Making a bootstrap see the offset charge of a loop of three Josephson junctions

Superconducting islands 1 and 2 and the ground, 0, are joined by the junctions 1–0 (area 2), 1–2 (area 0.75) and 2–0 (two pairs at a time). A junction of the default area, 1, has capacitance C and Josephson energy 0.5, in units of e²/2C. A further capacitance C joins 1–2. H = 4(n − g)ᵀc⁻¹(n − g) + V, where c is the capacitance matrix in units of C, nⱼ = −i ∂/∂φⱼ counts Cooper pairs, with no cut-off, the offset charges are g = (0.5, 0.5), and
  V = −cos φ₁ − 0.375 cos(φ₁ − φ₂) − 0.5 cos 2φ₂.
Bound the ground energy E₀.

Bounds, including those on the charging energy, ε and the shift, are rounded outwards (lower ones down, upper ones up). Gaps and percentages come from the printed numbers.

Here c = [3.75, −1.75; −1.75, 2.75], so the charging energy at g = 0 is (44n₁² + 56n₁n₂ + 60n₂²)/29. With the offsets it is (44n₁² + 56n₁n₂ + 60n₂² − 72n₁ − 88n₂ + 40)/29. With uⱼ = exp(iφⱼ), n − g has the same commutators as n, so squares alone can't prove more than the ground energy at g = 0. But charges are integers, which makes each of these products P nonnegative:
  n₁(n₁ − 1), n₂(n₂ − 1), (n₁ + n₂ − 1)(n₁ + n₂ − 2), (n₁ − n₂)(n₁ − n₂ − 1)

Subtracting
  n₂(n₂ − 1)
leaves the charging energy (44n₁² + 56n₁n₂ + 31n₂² − 72n₁ − 59n₂ + 40)/29, which is at least 0.25 for all real n. Its offset can only raise the energy, so E₀ ≥ 0.25 + min ε, where ε is the local energy of any exp F under (44n₁² + 56n₁n₂ + 31n₂²)/29 + V. Take
  F = 0.34 cos φ₁ + 0.46 cos(φ₁ − φ₂) + 0.11 cos 2φ₂
  ∂₁F = −0.34 sin φ₁ − 0.46 sin(φ₁ − φ₂)
  ∂₂F = 0.46 sin(φ₁ − φ₂) − 0.22 sin 2φ₂
  ε = (−26518 − 70200 cos φ₁ − 12512 cos φ₂ + 12716 cos 2φ₁ − 1518 cos(φ₁ + φ₂) − 10675 cos(φ₁ − φ₂) − 4300 cos 2φ₂ + 12512 cos(2φ₁ − φ₂) + 10472 cos(φ₁ + 2φ₂) − 10472 cos(φ₁ − 2φ₂) + 10051 cos(2φ₁ − 2φ₂) + 1518 cos(φ₁ − 3φ₂) + 3751 cos 4φ₂)/145000
A sum of squares proves ε ≥ −0.71, so E₀ ≥ −0.46. On the charge states (0, 0), (0, 1), (1, 0), (1, 1), (2, 0),
  H = [40/29, 0, −0.5, 0, 0; 0, 12/29, −0.1875, −0.5, 0; −0.5, −0.1875, 12/29, 0, −0.5; 0, −0.5, 0, 40/29, −0.1875; 0, 0, −0.5, −0.1875, 72/29],
and the vector (0.36, 0.78, 1, 0.31, 0.22) gives E₀ ≤ −0.02.

Level L imposes ⟨O†O⟩ ≥ 0 on products of up to L of V's exponentials, or up to L − 1 and one charge, and ⟨O†PO⟩ ≥ 0 on products of up to L − 1. The duals are checked exactly. The gap is the distance to the best upper bound, relative to the shift E₀(g) − E₀(0) ≈ 0.231.

L | free moments | lower bound without P | with P | gap | seconds
1 | 23 | −0.58 | −0.46 | 1.5 | 0.03
2 | 138 | −0.3531 | −0.1344 | 0.093 | 1

A trial state with all |nⱼ| ≤ 15 gives E₀ ≤ −0.113. At g = 0, the last bound without P and a similar trial state put E₀(0) in [−0.3531, −0.3445], so the shift lies in [0.2101, 0.2401]. At level 2 the heaviest term with P is about 0.79 O†PO, with P = n₂(n₂ − 1) and O ≈ 1 − 0.1u₁u₂⁻¹ − 0.1u₁⁻¹u₂, rounded to tenths and without any smaller terms.

kept at level 2 (selected cases) | lower bound | part of the full gain
no P | −0.3531 | 0%
only ⟨P⟩ ≥ 0 | −0.1990 | 70.5%
only single islands' P | −0.1344 | 100%
only P = n₁(n₁ − 1) | −0.2888 | 29.4%
only P = n₂(n₂ − 1) | −0.1446 | 95.3%
only P = (n₁ + n₂ − 1)(n₁ + n₂ − 2) | −0.3531 | 0%
everything | −0.1344 | 100%

The last optimum without P has ⟨n⟩ = g, and its least ⟨P⟩ is ⟨n₂(n₂ − 1)⟩ = −0.21, which no integer charge allows.

As the first offset varies, with the products P shifted to follow it:

g₁ | E₀, from level 2 and a trial state
0 | [−0.100, −0.064]
0.1 | [−0.104, −0.070]
0.2 | [−0.116, −0.084]
0.3 | [−0.128, −0.099]
0.4 | [−0.135, −0.110]